14 free fermions in a polyomino of 14 squares

· · A B ·
C D E F ·
G H I J K
L M N · ·

A to N are unit squares. Spinless fermions fill the lowest 14 levels λₙ of the continuum −∇² in their union, which has hard walls. Bound each level and the total energy. How sharp is Yang's inequality?

Bounds are rounded outwards (lower ones down, upper ones up). Gaps and percentages come from the printed bounds.

With area 14, the Li–Yau bound on the sum is 2π×14²/14 ≥ 87.96. Cutting the region into rectangles, and freeing each side that isn't entirely wall, lowers every level. A rectangle's levels are π² times the sum of (half-waves/length)² along x and y:

piece | size | hard on | levels/π²
AB | 2×1 | left, right, top | (1/2)² + (1/2)² = 1/2; 1 + (1/2)² = 5/4; too high: (1/2)² + (3/2)² = 5/2
CDEGHILMN | 3×3 | left, bottom | (1/6)² + (1/6)² = 1/18; (1/6)² + (1/2)² = 5/18; (1/2)² + (1/6)² = 5/18; (1/2)² + (1/2)² = 1/2; (1/6)² + (5/6)² = 13/18; (5/6)² + (1/6)² = 13/18; (1/2)² + (5/6)² = 17/18; (5/6)² + (1/2)² = 17/18; too high: (1/6)² + (7/6)² = 25/18
F | 1×1 | right | (1/2)² + 0 = 1/4; (1/2)² + 1 = 5/4; too high: (3/2)² + 0 = 9/4
J | 1×1 | bottom | 0 + (1/2)² = 1/4; 1 + (1/2)² = 5/4; too high: 0 + (3/2)² = 9/4
K | 1×1 | right, bottom, top | (1/2)² + 1 = 5/4; too high: (3/2)² + 1 = 13/4

Hard partitions raise every level:

piece | size | levels/π²
A | 1×1 | 1 + 1 = 2; too high: 1 + 2² = 5
BF | 1×2 | 1 + (1/2)² = 5/4; 1 + 1 = 2; too high: 1 + (3/2)² = 13/4
CDEGHILMN | 3×3 | (1/3)² + (1/3)² = 2/9; (1/3)² + (2/3)² = 5/9; (2/3)² + (1/3)² = 5/9; (2/3)² + (2/3)² = 8/9; (1/3)² + 1 = 10/9; 1 + (1/3)² = 10/9; (2/3)² + 1 = 13/9; 1 + (2/3)² = 13/9; (1/3)² + (4/3)² = 17/9; (4/3)² + (1/3)² = 17/9; 1 + 1 = 2; too high: (2/3)² + (4/3)² = 20/9
JK | 2×1 | (1/2)² + 1 = 5/4; 1 + 1 = 2; too high: (3/2)² + 1 = 13/4

Crouzeix–Raviart levels μₙ on triangles of diameter at most h give 1/λₙ ≤ 1/μₙ + (0.1893h)² (Liu). This proves λ₁₆ ≥ 19.3, which lets the Lehmann–Goerisch method turn 15 piecewise polynomial Ritz functions into lower bounds. Level by level, there are four lower bounds and two upper ones:

n | ≥ cut | ≥ enclosing 5×4 box | ≥ Liu | ≥ Lehmann | ≤ Ritz | ≤ partitioned
1 | 0.54 | 1.01 | 1.78 | 1.79140 | 1.79142 | 2.20
2 | 2.46 | 2.19 | 3.29 | 3.30936 | 3.30938 | 5.49
3 | 2.46 | 2.86 | 5.12 | 5.16740 | 5.16742 | 5.49
4 | 2.74 | 4.04 | 5.75 | 5.78445 | 5.78446 | 8.78
5 | 2.74 | 4.16 | 6.89 | 6.96460 | 6.96464 | 10.97
6 | 4.93 | 5.94 | 8.45 | 8.53986 | 8.53989 | 10.97
7 | 4.93 | 6.02 | 10.24 | 10.36598 | 10.36604 | 12.34
8 | 7.12 | 6.93 | 10.55 | 10.65989 | 10.65995 | 12.34
9 | 7.12 | 7.13 | 11.44 | 11.58719 | 11.58725 | 14.26
10 | 9.32 | 8.78 | 12.35 | 12.50201 | 12.50208 | 14.26
11 | 9.32 | 9.10 | 13.59 | 13.76690 | 13.76701 | 18.65
12 | 12.33 | 10.26 | 14.60 | 14.82586 | 14.82604 | 18.65
13 | 12.33 | 10.48 | 15.69 | 15.92935 | 15.92963 | 19.74
14 | 12.33 | 11.44 | 17.17 | 17.43683 | 17.43797 | 19.74

Below, bracketing sums the cut and partitioned columns, and the finer Liu row and the last row sum theirs. The other rows are separate runs. Rows with a polynomial degree use Lehmann–Goerisch and Ritz, on meshes that are plain or graded towards the re-entrant corners. Liu's totals are compared with the last upper bound.

method | size | total ≥ | total ≤ | gap/upper | time
bracketing | 5 and 4 pieces | 90 | 174 | 48% | –
Liu, h = 0.50 | 318 edges | 117.3 | – | 15% | 40 ms
Liu, h = 0.13 | 5304 edges | 136.9 | – | 1.3% | 0.5 s
degree 2 | 95 functions | no bound, as Ritz value 15 is 20.33 | 145.1 | – | 8 ms
degree 3 | 226 functions | 135.6 | 139.3 | 2.7% | 30 ms
degree 3, graded | 532 functions | 137.4 | 139.0 | 1.2% | 60 ms
degree 5, graded | 2396 functions | 138.6310 | 138.6332 | 0.0016% | 0.2 s

In the plane, Yang's second inequality limits each level to three times the mean of those before it. For n = 2 to 14, the Ritz values make that at most 5.38, 7.66, 10.3, 12.1, 13.9, 15.8, 18.0, 19.8, 21.4, 23.1, 24.7, 26.4, 28.0. It comes closest at n = 3, where Lehmann's bound is 67% of the limit.